Band bottom of a hexagonal array of quantum dots with plane group p6

A particle in the infinite continuum has H = −∇²/(4π²) + V. The cell is spanned by two unit vectors 120° apart. With centres in fractional coordinates, V = −1.5 in discs of radius 0.14 centred at (0.05, 43/60), (17/60, 1/3), (1/3, 0.05), (2/3, 0.95), (43/60, 2/3) and (0.95, 17/60); and V = 0 elsewhere. Bound its least energy E₀.

Bounds are rounded outwards (lower ones down, upper ones up), and each term in a sum's upper bound is rounded up. Percentage widths come from the printed numbers.

The discs fill f = 6×π×0.14²/(√3/2) ≈ 0.4266056 of the cell. So ⟨V⟩ ≈ −0.639908, its variance is σ² ≈ 0.5504, and −1.5 ≤ E₀ ≤ −0.6399. Wave vectors are listed in the reciprocal basis, so exp(2πi G·r) is periodic for integers G = (h, j), and |G|² = (4/3)[h² + hj + j²]. The ground state is periodic, and every wave but the constant has kinetic energy t = |G|² ≥ 4/3. Temple's bound is ⟨V⟩ − σ²/(4/3 − 1.5 − ⟨V⟩) ≥ −1.81, no better than min V. Capping all those t at 4/3 lowers H to 4/3 + V minus 4/3 times the projector on the constant. So E is a lower bound if 4/3 + V − E is positive, with harmonic mean at least 4/3. At E = −1.0108 that mean is 1/(0.4266056/(4/3 − 0.4892) + 0.5733944/(4/3 + 1.0108)) ≈ 1.33336.

The Fourier coefficients are V(G) = V f F S, where F = 2J₁(x)/x at x = 2π|G| × radius, and S is the mean of exp(−2πi G·r) over the centres. Let w sum |V(G)|² over a set of equivalent G, so that by Parseval the w total σ². Off the constant, H ≥ t − 1.5, so by the Schur complement any E below −1/6 with Σ w/(t − 1.5 − E) ≤ ⟨V⟩ − E is a lower bound. Try E = −0.7575, with F and w calculated from unrounded values:

G | count | t | x | F | S | w | w/(t − 0.7425) ≤
(1, 0) | 6 | 4/3 | 1.02 | 0.876 | 0.081 | 0.0124 | 0.02099
(1, 1) | 6 | 4 | 1.76 | 0.660 | −0.461 | 0.22698 | 0.06968
(2, 0) | 6 | 16/3 | 2.03 | 0.566 | −0.202 | 0.03192 | 0.00696
(1, 2) | 6 | 28/3 | 2.69 | 0.332 | −0.319 | 0.02748 | 0.00320
(2, 1) | 6 | 28/3 | 2.69 | 0.332 | 0.336 | 0.03047 | 0.00355
(3, 0) | 6 | 12 | 3.05 | 0.211 | 0.725 | 0.05745 | 0.00511
(2, 2) | 6 | 16 | 3.52 | 0.074 | −0.256 | 0.000876 | 0.00006
(1, 3) | 6 | 52/3 | 3.66 | 0.038 | −0.298 | 0.000314 | 0.00002
(3, 1) | 6 | 52/3 | 3.66 | 0.038 | 0.676 | 0.00162 | 0.00010

The remaining 0.161, or 29% of σ², has t ≥ 64/3 and adds at most 0.00782. The total, 0.11749, is under ⟨V⟩ − E ≥ 0.11759, so E₀ ≥ −0.7575, which beats −1.0108.

In real space, cut out a disc of radius 0.155 around each dot, with a free (Neumann) wall, which can only lower the energy. These don't overlap, and H ≥ 0 between them. At E = −1.2306 the radial solution J₀(qr) has q ≈ 3.2612, no node, and u′/u ≈ −0.7646 at r = 0.14. The outer solution, with decay rate 6.970 and no slope at the wall, has the lower value −0.7648 there. Joined, they make a positive u with Hu ≥ Eu, so E₀ ≥ −1.2306, which is no better than −0.7575.

Now keep all waves below t = Λ, and write [g] for a function's matrix in them. Schur's bound subtracts ([V²] − [V]²)/(Λ − 1.5 − E) from [V]. Capping the kinetic energy at Λ replaces [V] by [1/(Λ + V − E)]⁻¹ − Λ + E, since a positive g is at least [1/g]⁻¹. Either way, E is a lower bound if t plus that matrix has no eigenvalue below E.

waves | Λ | Ritz (upper) | Schur | capped | width/(⟨V⟩ − E₀) | time
1 | 4/3 | −0.63 | −1.19 | −1.02 | 465% | 4 ms
7 | 4 | −0.64 | −0.82 | −0.79 | 179% | 4 ms
19 | 28/3 | −0.708 | −0.746 | −0.742 | 41% | 5 ms
73 | 28 | −0.7215 | −0.7277 | −0.7275 | 7.2% | 13 ms
199 | 76 | −0.7233 | −0.7247 | −0.7247 | 1.7% | 77 ms
595 | 676/3 | −0.72374 | −0.72397 | −0.72397 | 0.27% | 0.9 s

So −0.72397 ≤ E₀ ≤ −0.72374. The table's percentages take ⟨V⟩ − E₀ as 0.083832. From 73 waves on, the width falls about as Λ^−1.6. The Ritz state has kinetic energy 0.081, and 54% of its weight in the discs, which fill 43%.

Second-order perturbation theory has Σw/t ≈ 0.00930 + 0.05675 + 0.00599 + 0.00294 + 0.00326 + 0.00479 + 0.00005 + 0.00002 + 0.00009, plus at most 0.00755. Its energy, in [−0.7307, −0.7230], isn't placed on either side of E₀ by these bounds.

At other strengths:

V scaled by | ⟨V⟩ | capped, one wave | E₀ from 199 waves
−1 | 0.6399 | 0.3425 | [0.5547, 0.5558]
0.25 | −0.1600 | −0.1864 | [−0.16537, −0.16528]
1 | −0.6399 | −1.0108 | [−0.7247, −0.7233]
4 | −2.5596 | −5.3095 | [−3.709, −3.689]